He⁺ in a slab of width 21 and in an electric field of 0.01, m = 2: a two-sided bound from Temple's inequality, and the terms that raise the lower bound

An electron moves at distance r from a nucleus of charge 2 fixed at the origin. An electric field of 0.01 is parallel to z. A hard wall confines it to −6 ≤ z ≤ 15. E is the lowest level with angular momentum 2 about the z axis. In atomic units
  H = −∇²/2 + V, with V = z/100 − 2/r.
The task is to bound E from both sides, without a basis set. Proved bounds are rounded outwards at each step, starting from unrounded values. The window and the final percentages come from the printed energies, and a number after “at most” is rounded up.

The configurations are |z| ≤ r with −6 ≤ z ≤ 15. The lowest state is unique and has no nodes beyond those that its symmetry forces, so it is χ times a function of r and z, where χ = (x + iy)². As ∇²χ = 0, ∇²(χf) = χΔf, where Δf = ∇²f + 2∇χ·∇f/χ. Then
  |∇r|² = 1, |∇z|² = 1, ∇r·∇z = z/r, Δr = 6/r, Δz = 0.

Let E₁ be the next level among states of this form, or the start of their continuum if there is none. On these states (H − E)(H − E₁) ≥ 0, as no level lies between. For a trial state with mean ⟨H⟩ < E₁ and variance σ² = ⟨H²⟩ − ⟨H⟩², that gives
  ⟨H⟩ − σ²/(E₁ − ⟨H⟩) ≤ E ≤ ⟨H⟩ (Temple's inequality).
E₁ may be replaced by a proved lower bound that is still above ⟨H⟩, but not by a variational estimate, which is too high. So first bound E₁ from below.

Share the kinetic energy between K = −κ∇²/2 − 2/r and L = −η²∇²/2 + z/100, with κ + η² = 1.
Take K first, without the wall. This is hydrogen-like, with levels −2/(κn²), and among all states with this angular momentum about the axis there is one with n = 3 below those with n = 4. So its two lowest levels are at least K₀ = −2/(9κ) and K₁ = −1/(8κ).
Now take L. Motion along the walls is free, so the spectrum is continuous from its lowest point, and motion between them costs at least η²π²/882, where π² > 9.86. Inside the wall, the potential 0.01z is at least −0.06. So its two lowest levels are at least L₀ = 0.01117η² − 0.06 and L₁ = 0.01117η² − 0.06.
By Weyl's inequality, E₁ is at least K₁ + L₀ and at least K₀ + L₁. Scan η from 0 to 0.95 in steps of 0.05. Some of the results, including the best, are:
  η | K₁ + L₀ | K₀ + L₁
  0 | −0.185 | −0.283
  0.3 | −0.197 | −0.304
  0.6 | −0.252 | −0.404
  0.9 | −0.709 | −1.221
The best is η = 0, which proves E₁ ≥ −0.185.

Another way is to use 1/r ≤ 1/ρ, where ρ is the distance from the axis. The motions along and across the axis then separate. Across it, there is a two-dimensional hydrogen-like atom, with levels −2/n², and with this angular momentum the lowest two have n = 5/2 and 7/2, and are −8/25 and −8/49. Along it, the levels between the walls are at least j²π²/882 − 0.06, and as π² > 9.86, those with j = 1 and 2 are at least −0.04883 and −0.01529. Exciting one or the other gives at least −0.213 or −0.336, which proves E₁ ≥ −0.336.

The better of these is E₁ ≥ −0.185. Now take ψ = χwP exp(−S), where w = 90 + 9z − z² vanishes on the wall. For any function g,
  H(χg exp(−S)) = χ(Wg + ∇S·∇g − Δg/2) exp(−S), with W = V + ΔS/2 − |∇S|²/2.
The variance is the mean square of Hψ/ψ − ⟨H⟩, the deviation of the local energy. Each round shows how much of it lies in a few regions, but chooses its term by scanning a fixed list of 17 terms for P and 3 for S, with S limited to three terms in all. A constant in a denominator is tried at two values, and the better is used. Terms are ranked by the lower bound that they give. The best term, one of the next four, the one with the lowest ⟨H⟩ and a few drawn at random are shortlisted and optimized more thoroughly, and the best of them is kept. A large variational calculation, which is no part of the proof, is done first to set the regions and the constants, to measure gains and to judge when to stop.
The tables below are only computed. Those of the shortlists use unrounded values, and leave out near-ties with the best. For each state that is kept, P is optimized again after S is rounded, and ⟨H⟩ and σ² are enclosed by quadrature with rigorous error bounds.

Start with S = 0.67r and P = 1.
Then ⟨H⟩ ≈ −0.20830 and σ² ≤ 0.00174. Temple's correction is at most 0.00174/0.0232 ≤ 0.0750, which proves −0.2833 ≤ E ≤ −0.2082.

Round 1. Of four regions, which may overlap, those with the most variance are:
  region | probability | share of σ² | mean deviation there
  r > 7.9 | 9% | 10% | 0.008
  z < −3 | 1% | 32% | −0.18
  z > 2.3 | 19% | 14% | 0.036
With all the parameters optimized again for each shortlisted term:
  term | its coefficient | ⟨H⟩ | σ² | lower bound
  z in S | 0.16 | −0.21944 | 5.17×10⁻⁴ | −0.2344
  rz in P | −0.012 | −0.21443 | 0.00128 | −0.2578
  z in P | −0.098 | −0.21675 | 9.10×10⁻⁴ | −0.2454
  z/(10 + r) in P | −1.4 | −0.21629 | 9.50×10⁻⁴ | −0.2467
Keep z in S. Rounded, S = 0.65r + 0.16z and P = 1.
Then ⟨H⟩ ≈ −0.21941 and σ² ≤ 5.18×10⁻⁴. Temple's correction is at most 5.18×10⁻⁴/0.0344 ≤ 0.0151, which proves −0.2346 ≤ E ≤ −0.2194.

Round 2. Of four regions, which may overlap, those with the most variance are:
  region | probability | share of σ² | mean deviation there
  r > 7.9 | 9% | 17% | 0.004
  z < −3 | 5% | 71% | −0.055
  z > 2.3 | 7% | 7% | −0.016
With all the parameters optimized again for each shortlisted term:
  term | its coefficient | ⟨H⟩ | σ² | lower bound
  1/(10 + r + z) in P | 14 | −0.21941 | 4.98×10⁻⁴ | −0.2339
  z² in P | 0.017 | −0.22052 | 1.65×10⁻⁴ | −0.2252
  z² in S | −0.016 | −0.22050 | 1.25×10⁻⁴ | −0.2240
  rz² in P | 0.0023 | −0.22030 | 2.03×10⁻⁴ | −0.2260
Keep z² in S, although z² in P gives a lower ⟨H⟩. Rounded, S = 0.67r + 0.17z − 0.016z² and P = 1.
Then ⟨H⟩ ≈ −0.220515 and σ² ≤ 1.27×10⁻⁴. Temple's correction is at most 1.27×10⁻⁴/0.0355 ≤ 0.00358, which proves −0.22410 ≤ E ≤ −0.22051.

Round 3. Of four regions, which may overlap, those with the most variance are:
  region | probability | share of σ² | mean deviation there
  r > 7.9 | 9% | 22% | 0.006
  z < −3 | 8% | 48% | −0.004
  z > 2.3 | 9% | 24% | 0.010
With all the parameters optimized again for each shortlisted term:
  term | its coefficient | ⟨H⟩ | σ² | lower bound
  z³/r in P | −0.0074 | −0.220668 | 5.89×10⁻⁵ | −0.22232
  z⁴ in P | 0.000058 | −0.220488 | 1.21×10⁻⁴ | −0.22389
  1/(50 + r²) in P | no gain (meaning under about 1% of what is left to gain)
  z²/r in P | no gain
  z/(3 + r) in P | 0.30 | −0.220612 | 8.69×10⁻⁵ | −0.22305
Keep z³/r in P. Rounded, S = 0.67r + 0.154z − 0.015z² and P = 1 − 0.007z³/r.
Then ⟨H⟩ ≈ −0.220665 and σ² ≤ 5.95×10⁻⁵. Temple's correction is at most 5.95×10⁻⁵/0.0356 ≤ 0.00168, which proves −0.22235 ≤ E ≤ −0.22066.

Round 4. Of four regions, which may overlap, those with the most variance are:
  region | probability | share of σ² | mean deviation there
  r > 7.9 | 8% | 28% | 0.004
  z < −3 | 7% | 54% | −0.001
  z > 2.3 | 9% | 24% | 0.006
With all the parameters optimized again for each shortlisted term:
  term | its coefficient | ⟨H⟩ | σ² | lower bound
  r in P | −0.038 | −0.220693 | 5.41×10⁻⁵ | −0.22221
  r³ in P | −0.000083 | −0.220688 | 5.51×10⁻⁵ | −0.22223
  1/(10 + r − z) in P | −31 | −0.220701 | 3.43×10⁻⁵ | −0.22166
  1/(10 + r + z) in P | −3.1 | −0.220721 | 4.40×10⁻⁵ | −0.22195
  rz in P | −0.0029 | −0.220706 | 5.02×10⁻⁵ | −0.22211
  z² in P | −0.0019 | −0.220669 | 5.80×10⁻⁵ | −0.22229
  z/(10 + r) in P | 0.76 | −0.220718 | 3.92×10⁻⁵ | −0.22182
Keep 1/(10 + r − z) in P, although 1/(10 + r + z) in P gives a lower ⟨H⟩. Rounded, S = 0.536r + 0.29z − 0.012z² and P = 1 + 0.005z³/r − 31/(10 + r − z).
Then ⟨H⟩ ≈ −0.2206983 and σ² ≤ 3.54×10⁻⁵. Temple's correction is at most 3.54×10⁻⁵/0.0356 ≤ 9.95×10⁻⁴, which proves −0.221694 ≤ E ≤ −0.220698.

Round 5. Of four regions, which may overlap, those with the most variance are:
  region | probability | share of σ² | mean deviation there
  r > 7.9 | 8% | 36% | 0.003
  z < −3 | 7% | 59% | −0.006
  z > 2.3 | 8% | 17% | 0.0035
With all the parameters optimized again for each shortlisted term:
  term | its coefficient | ⟨H⟩ | σ² | lower bound
  r²z in P | −0.00011 | −0.220690 | 3.20×10⁻⁵ | −0.22159
  z⁴ in P | 0.000041 | −0.220724 | 2.55×10⁻⁵ | −0.22144
  rz² in P | 0.00039 | −0.220735 | 1.97×10⁻⁵ | −0.22129
  z² in P | 0.0065 | −0.220732 | 1.92×10⁻⁵ | −0.22127
  z²/r in P | no gain
Keep z² in P, although rz² in P gives a lower ⟨H⟩. Rounded, S = 0.55r + 0.272z − 0.016z² and P = 1 + 0.012z³/r − 37/(10 + r − z) + 0.007z².
Then ⟨H⟩ ≈ −0.2207308 and σ² ≤ 1.95×10⁻⁵. Temple's correction is at most 1.95×10⁻⁵/0.0357 ≤ 5.47×10⁻⁴, which proves −0.221278 ≤ E ≤ −0.220730.
In one more round, the best term closes less than a fifth of the gap from the last table's best bound to the large calculation's E, so stop here.

The window is 5.5×10⁻⁴ wide. The large variational calculation gives E ≈ −0.220780 and E₁ ≤ −0.11 (computed). So 91% of the window lies below E, and a better bound on E₁ could cut Temple's correction by at most 68%.